An acceptor in a cubic valence band under uniaxial strain

The Luttinger parameters are γ₁ = 1, γ₂ = 0.05 and γ₃ = 0.35. With spin-3/2 matrices J, in effective atomic units, H = 0.5625p² − 0.05Σ_a p_a²J_a² − 0.35Σ_(a<b) p_ap_b(J_aJ_b + J_bJ_a) − 0.25J_z² − 1/r. Enclose E, the lowest level with F_z = L_z + J_z ≡ 1/2 mod 4 and odd parity, in the 3D continuum.

Bounds, including intermediate ones, are rounded outwards (lower ones down, upper ones up); even an exact value may get a small safety margin. Gaps and percentages come from the printed numbers.

The bands' inverse masses are 0.9 and 1.1 along [001], and 0.3 and 1.7 along [111]. At p = 0 the states J_z = 3/2, 1/2, −1/2, −3/2 have energies −0.5625, −0.0625, −0.0625 and −0.5625, so the lowest edge is E₀ = −0.5625. The kinetic energy is ½p·Gp for a 12×12 matrix G, whose symmetric choice has eigenvalues −0.05944 (×4), 1.009 (×4), 1.95 (×2) and 2.15 (×2). The momenta commute, so −0.6iε_abc J_c + 0.4iε_abc J_c³ can be added to G_ab for free, which makes them 0.3 (×8), 2.1 (×2) and 2.7 (×2).

The kinetic energy is at least 0.1495p², and the sector's lowest Coulomb level has n = 2, so E ≥ −1/(2·0.299·2²) − 0.5625 ≥ −0.9806. From above, the trial function r e^(−λr) with nℓ, m, spin = 2p, −1, 3/2 has ⟨H⟩ = 0.51λ² − 0.5λ − 0.5625, and λ = 0.49 gives E ≤ −0.6850.

To prove E ≥ ε, show that H − ε has no negative eigenvalue. For a share t of the kinetic energy, write H − ε = [t(p² + λ²)/2 − 1/r] + W. The bracket is diagonal in the Sturmians, which are Coulomb functions with the common exponent λ and ⟨1/r⟩ = 1. Its entries are tλn − 1, with n = radial nodes + ℓ + 1, so only the first few are negative. W is a sum of squares ‖Xψ‖². Projecting each Xψ on a few Sturmians can only lower it, and leaves a finite matrix (Bazley–Fox).

Now every square is projected on n ≤ N + 1 and ℓ ≤ max ℓ + 1. The upper bound is Rayleigh–Ritz's on n ≤ N, with its own λ, and both are checked in interval arithmetic.
N | max ℓ | functions | λ | t | lower | upper | gap/binding | seconds, given λ
2 | 1 | 3 | 1.2 | 0.28 | −0.771 | −0.691 | 0.53 | 0.05
3 | 2 | 6 | 1.1 | 0.28 | −0.735 | −0.698 | 0.25 | 0.04
4 | 3 | 16 | 1.1 | 0.26 | −0.7203 | −0.7086 | 0.078 | 0.04
6 | 5 | 47 | 1.1 | 0.25 | −0.7147 | −0.71264 | 0.014 | 0.06
8 | 6 | 89 | 1.5 | 0.13 | −0.71366 | −0.71310 | 0.0037 | 0.07
11 | 7 | 212 | 1.5 | 0.13 | −0.713389 | −0.713302 | 5.8e-4 | 0.2
15 | 8 | 356 | 1.5 | 0.13 | −0.713350 | −0.713324 | 1.7e-4 | 0.5
19 | 9 | 690 | 2 | 0.075 | −0.7133373 | −0.7133338 | 2.3e-5 | 1
The binding energy obeys 0.1508338 ≤ E₀ − E ≤ 0.1508373, and relative gaps use its lower end. The earlier lower bound falls short of the best upper one by 177% (G's least eigenvalue).

At N = 11 and ε = −0.713389, W = ½p·(G − 0.13)p + diag(0.004639, 0.504639, 0.504639, 0.004639).

Keeping only the lowest angular momenta, at N = 11 and the same λ, with t searched afresh:
max ℓ | its weight in ψ at N = 19 (uncertified) | lower | upper
1 | 0.9767 | −0.767 | −0.699
3 | 0.0215 | −0.7159 | −0.7120
5 | 0.0018 | −0.71355 | −0.71319

The best Ritz function's moments (uncertified), with the first trial's in brackets, are ⟨1/r⟩ ≈ 0.369 (0.245), ⟨r⟩ ≈ 3.63 (5.10), ⟨p²⟩ ≈ 0.594 (0.240), ⟨J_z⟩ ≈ 1.40 (1.50) and ⟨J_z²⟩ ≈ 2.11 (2.25).

Varying the coefficient of J_z²:
coefficient of J_z² | E₀ | binding at least | at most
0 | 0 | 0.26844 | 0.26854
−0.125 | −9/32 | 0.18178 | 0.18184
−0.25 | −0.5625 | 0.15083 | 0.15084
−0.5 | −1.125 | 0.13488 | 0.13489
−1 | −2.25 | 0.12825 | 0.12826

The sector's lowest level of H + gJ_z² is concave in g, and its slope is the mean ⟨J_z²⟩. So the chords between lower bounds at ±g and E ≤ −0.7133338 enclose that mean.
g | lower at g | lower at −g | mean ≥ | ≤
0.07 | −0.5688763 | −0.8635429 | 2.063 | 2.146
0.007 | −0.6985638 | −0.7281657 | 2.1100 | 2.1189
0.0008 | −0.7116461 | −0.7150293 | 2.1096 | 2.1194